Low levels of a sum of two powers in four dimensions, bounded by tangent power laws

In the continuum in four dimensions, H = −∇² + V(r) (ħ = 1, mass ½), with V(r) = √r − 4/√r. A level (n,ℓ) has n radial nodes and angular momentum ℓ. Bound (0,0), (0,1), (1,0), (1,1), (2,0), (1,2), (0,4), (2,1) and (3,0), with errors relative to each level's kinetic energy.

Bounds are rounded outwards (lower ones down, upper ones up). Errors and gaps come from the printed numbers.

Here V′ = (2/r + 0.5)/√r is positive, and V″ = −(3/r + 0.25)/r^(3/2). If V is a convex function of h(r), each tangent c + a h lies below V and bounds every level from below, by min–max. Concavity gives upper bounds. Any contact radius t is valid. The tables round the best t, and give the tangent's a and c, the level in the potential a h, and the bound that results. Errors are measured from the middle of the node count's intervals, in the last table.

For h = −1/r, rV″ + 2V′ = (1/r + 0.75)/√r is positive, so V is convex in h. Then a = 0.5√t (4 + t) and c = 1.5√t − 2/√t. The Coulomb levels give E ≥ c − 0.25a²/N², with N = n + ℓ + 1.5. This is best where t³V′ = 0.5t^(3/2) (4 + t) equals 2N².
level | N | t | a | c | level of a h | lower | error
(0,0) | 1.5 | 1.4 | 3.195 | 0.085 | −1.134 | −1.05 | 21%
(0,1) | 2.5 | 2.5 | 5.139 | 1.107 | −1.056 | 0.05 | 15%
(1,0) | 2.5 | 2.5 | 5.139 | 1.107 | −1.056 | 0.05 | 43%
(1,1) | 3.5 | 3.5 | 7.0156 | 1.737 | −1.004 | 0.73 | 33%
(2,0) | 3.5 | 3.5 | 7.0156 | 1.737 | −1.004 | 0.73 | 54%
(1,2) | 4.5 | 4.5 | 9.0156 | 2.239 | −1.003 | 1.23 | 28%
(0,4) | 5.5 | 5.5 | 11.140 | 2.6650 | −1.0256 | 1.639 | 8.0%
(2,1) | 4.5 | 4.5 | 9.0156 | 2.239 | −1.003 | 1.23 | 44%
(3,0) | 4.5 | 4.5 | 9.0156 | 2.239 | −1.003 | 1.23 | 61%

For h = r², rV″ − V′ = −(5/r + 0.75)/√r is negative, so V is concave in h. Then a = 0.25(4 + t)/t^(5/2) and c = 0.75√t − 5/√t. The oscillator gives E ≤ c + M√a, with M = 4n + 2ℓ + 4. This is best where t³V′ = 0.5t^(3/2) (4 + t) equals 0.5M².
level | M | t | a | c | level of a h | upper | error
(0,0) | 4 | 1.94 | 0.2833 | −2.545 | 2.129 | −0.41 | 35%
(0,1) | 6 | 3 | 0.11226 | −1.588 | 2.010 | 0.43 | 22%
(1,0) | 8 | 4 | 0.06250 | −1.000 | 2.000 | 1.00 | 47%
(1,1) | 10 | 5 | 0.04025 | −0.559 | 2.006 | 1.45 | 36%
(2,0) | 12 | 5.9 | 0.02927 | −0.237 | 2.053 | 1.82 | 50%
(1,2) | 12 | 5.9 | 0.02927 | −0.237 | 2.053 | 1.82 | 29%
(0,4) | 12 | 5.9 | 0.029272 | −0.2367 | 2.0531 | 1.817 | 9.5%
(2,1) | 14 | 6.9 | 0.02179 | 0.067 | 2.067 | 2.14 | 41%
(3,0) | 16 | 7.8 | 0.01736 | 0.304 | 2.108 | 2.42 | 50%

For h = −1/√r, rV″ + 3V′/2 = 0.5/√r is positive, so V is convex in h. Then a = 4 + t and c = 2√t. By scaling, E ≥ c + ε a^(4/3), where ε is a node-count bound for −∇² − 1/√r.
level | ε | t | a | c | level of a h | lower | error
(0,0) | −0.34284 | 1.53 | 5.5300 | 2.4739 | −3.3527 | −0.879 | 6.4%
(0,1) | −0.24888 | 2.6 | 6.6000 | 3.2249 | −3.0812 | 0.143 | 5.7%
(1,0) | −0.23291 | 2.9 | 6.900 | 3.406 | −3.060 | 0.34 | 15%
(1,1) | −0.19159 | 3.9 | 7.900 | 3.950 | −3.014 | 0.93 | 14%
(2,0) | −0.18225 | 4.2 | 8.200 | 4.099 | −3.014 | 1.08 | 21%
(1,2) | −0.16458 | 4.9 | 8.900 | 4.427 | −3.036 | 1.39 | 12%
(0,4) | −0.14958 | 5.6 | 9.6000 | 4.73286 | −3.05189 | 1.680 | 3.9%
(2,1) | −0.15854 | 5.1 | 9.100 | 4.517 | −3.012 | 1.50 | 19%
(3,0) | −0.1523 | 5.4 | 9.400 | 4.648 | −3.021 | 1.62 | 24%

For h = √r, rV″ + V′/2 = −2/r^(3/2) is negative, so V is concave in h. Then a = 4/t + 1 and c = −8/√t. By scaling, E ≤ c + ε a^(4/5), where ε is a node-count bound for −∇² + √r.
level | ε | t | a | c | level of a h | upper | error
(0,0) | 2.0863 | 1.72 | 3.3256 | −6.100 | 5.456 | −0.64 | 15%
(0,1) | 2.4886 | 2.8 | 2.4286 | −4.7809 | 5.0610 | 0.281 | 7.6%
(1,0) | 2.7078 | 3.4 | 2.1765 | −4.339 | 5.045 | 0.71 | 20%
(1,1) | 2.9915 | 4.4 | 1.909 | −3.814 | 5.018 | 1.21 | 13%
(2,0) | 3.1708 | 5.1 | 1.7843 | −3.542 | 5.039 | 1.50 | 19%
(1,2) | 3.2421 | 5.4 | 1.74074 | −3.4427 | 5.0514 | 1.609 | 9.0%
(0,4) | 3.3304 | 5.7 | 1.70175 | −3.3508 | 5.0958 | 1.745 | 2.4%
(2,1) | 3.3964 | 6 | 1.6667 | −3.266 | 5.111 | 1.85 | 14%
(3,0) | 3.5509 | 6.7 | 1.597 | −3.091 | 5.164 | 2.08 | 18%

A validated node count gives the true levels. They are shown with the gap between the best bounds above, the uncertified kinetic energy and mean radius, and the local power 1 + rV″/V′ there:
level | E between | envelope gap | ⟨T⟩ | ⟨r⟩ | power
(0,0) | −0.8059 and −0.8058 | 21% | 1.14 | 1.78 | −0.19
(0,1) | 0.2021 and 0.2022 | 13% | 1.04 | 2.84 | −0.08
(1,0) | 0.502 and 0.503 | 35% | 1.05 | 3.56 | −0.03
(1,1) | 1.074 and 1.075 | 27% | 1.03 | 4.58 | 0.03
(2,0) | 1.298 and 1.299 | 40% | 1.05 | 5.28 | 0.07
(1,2) | 1.5165 and 1.5166 | 21% | 1.03 | 5.56 | 0.08
(0,4) | 1.7202 and 1.7203 | 6.4% | 1.02 | 5.82 | 0.09
(2,1) | 1.701 and 1.702 | 33% | 1.06 | 6.26 | 0.11
(3,0) | 1.883 and 1.884 | 43% | 1.08 | 6.94 | 0.13

Of the eight steps between these levels in order of energy, the envelopes prove (0,0) < (0,1), (0,1) < (1,0) and (1,0) < (1,1).